Bose–Hubbard model on the two-leg ladder at filling 1

Each site of the infinite two-leg ladder holds any number of bosons, n = b†b. A site has 2 leg bonds and 1 rung bond.
H = −Σ_leg K_ij − ½ Σ_rung K_ij + Σ u_i, with K_ij = b_i†b_j + h.c. and u = n(n − 1).
Bound e, the lowest energy per site at mean density ⟨n⟩ = 1.

Bounds and percentage ranges are rounded outwards (lower ends down, upper ends up). Gaps and other percentages come from the printed numbers.

Anderson's bound writes H as a sum of overlapping cluster Hamiltonians h, each at least its lowest level. A chemical potential handles the density: replacing u by v = u + n shifts e by 1. Each h conserves N = Σ n, so small N can be diagonalized (levels at or near the minimum are rounded down, to certified floors). For the tail of large N, h is bounded by a sum of one-site floors, since ±K_ij ≤ n_i + n_j.
A leg bond has h = −K₁₂ + 0.4(v₁ + v₂). On |1, 1⟩, |2, 0⟩ (symmetrized) it is [0.8, −2; −2, 1.6]. For N = 0…3 the lowest levels are 0, −0.6, −0.8397, −0.698. For whole n the floor is 0.4n² − n ≥ 0.2n − 0.8 on each end, so h ≥ 0.2N − 1.6, which is at least −0.8 from N = 4 on.
A rung bond has 1/2 times the h of a leg bond.
So e ≥ −1 − 0.8397 + 1/2 × (−0.4199) ≥ −2.050.

For the star of bonds around a site, let h be 0.61u + 0.42n at the centre, plus the mean of 0.34u + 0.53n − K over its 2 leg neighbours, plus 0.05u + 0.18n − 0.25K for its rung neighbour. For N = 0…9 the lowest levels are 0, −0.417, −0.64, −0.738, −0.7442, −0.674, −0.534, −0.328, −0.057, 0.277. For whole n the floor is 0.61n² − 1.44n ≥ 0.3n − 1.13 on the centre, 0.17n² − 0.405n ≥ 0.3n − 0.73 on each of 2 tips and 0.05n² − 0.12n ≥ 0.3n − 0.88 on one tip, so h ≥ 0.3N − 3.47, which is at least −0.47 from N = 10 on. The stars add up to H with u replaced by u + 1.13n, so e ≥ −1.13 − 0.7442 ≥ −1.875.

Trial states bound e from above. The best Gutzwiller product of one-site states that was found has probabilities P(0), P(1), … ≈ 0.278, 0.482, 0.204, 0.033, 0.003, <0.001, … with |⟨b⟩| = 0.97. From its unrounded amplitudes, on-site energy 0.638 and hopping −2.358 give e ≤ −1.720. Products of clusters of 2 sites, holding 1/2 of the leg bonds, give −1.736. Matrix-product states of bond dimension 2, 4, 8 and 12 give −1.756, −1.777, −1.779 and −1.780.

In the table, a cluster's bonds first have equal weights within a class, each with its share of its ends. Then each u, n and bond gets its own weight. The chemical potential is optimized for every entry. Sectors up to the listed N are certified one by one, on symmetric states, which hold the lowest level by Perron–Frobenius. A double star is a bond and every bond that touches it. 'With all neighbours' adds every adjacent site, and all bonds among them. A ball of radius 2 has the sites within two steps of one, and their bonds. An asterisk means that the tail's floor is reached, so a higher N could do better. Gaps from the reweighted bounds to −1.780 are relative to T = 2.36, the size of the hopping energy in the matrix-product state.
clusters | sites | N ≤ | states in the largest sector | e ≥ (equal) | e ≥ (reweighted) | gap | seconds
bonds | 2, 2 | 24 | 13 | −2.050 | −2.050 | 11% | 0.2
stars | 4 | 10 | 161 | −1.878 | −1.875 | 4.0% | 0.5
4-rings | 4 | 8 | 45 | −1.904 | −1.904 | 5.3% | 0.06
double stars | 6, 6 | 15 | 7752 | −1.844 | −1.832 | 2.2% | 5
two 4-rings on one bond | 6 | 12 | 1596 | −1.843 | −1.837 | 2.4% | 0.5
bonds with all neighbours | 6, 6 | 15 | 7752 | −1.843 | −1.832 | 2.2% | 4
balls of radius 2 | 8 | 15 | 85602 | −1.832* | −1.828* | 2.0% | 19
4-rings with all neighbours | 8 | 19 | 164450 | −1.821 | −1.813 | 1.4% | 55

Once averaged over the lattice's symmetries, a state has the same ⟨n⟩, ⟨u⟩ and ⟨K⟩ throughout each class, and reweighting exploits that. The optimum of the equally weighted 4-rings with all neighbours has these uncertified averages:
part | averages | its best share of the class's u or K
α: 4 sites of degree 3 | ⟨n⟩ = 1.00, ⟨u⟩ = 0.568 | 0.85
β: 4 sites of degree 2 | ⟨n⟩ = 1.00, ⟨u⟩ = 0.543 | 0.15
2 leg bonds α–α | ⟨K⟩ = 1.90 | 0.49
2 rung bonds α–α | ⟨K⟩ = 1.84 | 1.00
4 leg bonds α–β | ⟨K⟩ = 1.93 | 0.51
2 rung bonds β–β | ⟨K⟩ = 1.87 | <0.01
After reweighting, ⟨u⟩ = 0.567 on sites, ⟨K⟩ = 1.92 on leg bonds and ⟨K⟩ = 1.86 to 1.87 on rung bonds. Leaving the weights of n, of u or of the bonds unoptimized gives −1.814, −1.820 or −1.821. With all weights free, also making equivalent sites agree on every P(n) up to n = 4 adds nothing visible. At the reweighted optimum (−1.813) the 8-site cluster has N = 8, and P(n) ≈ 0.256, 0.514, 0.205, 0.024, 0.001, <0.001, … on a site of degree 3, against 0.262, 0.506, 0.205, 0.026, 0.001, <0.001, … in the matrix-product state. Thus −1.813 ≤ e ≤ −1.780, and the Gutzwiller bound is too high by 2.5% to 4.0% of T.

With the hopping scaled by s, using reweighted two 4-rings on one bond:
s | e ≥ | Gutzwiller e ≤ | its largest |⟨b⟩|
1/4 | −0.188 | −0.108 | 0.78
1/2 | −0.679 | −0.584 | 0.92
3/4 | −1.247 | −1.138 | 0.96
5/4 | −2.439 | −2.315 | 0.98
3/2 | −3.046 | −2.918 | 0.98
2 | −4.272 | −4.136 | 0.99
As e is concave in s, the true hopping energy at s = 1 is at least (−4.272 + 1.78)/1 = −2.492 and at most (−1.78 + 0.679)/0.5 = −2.202.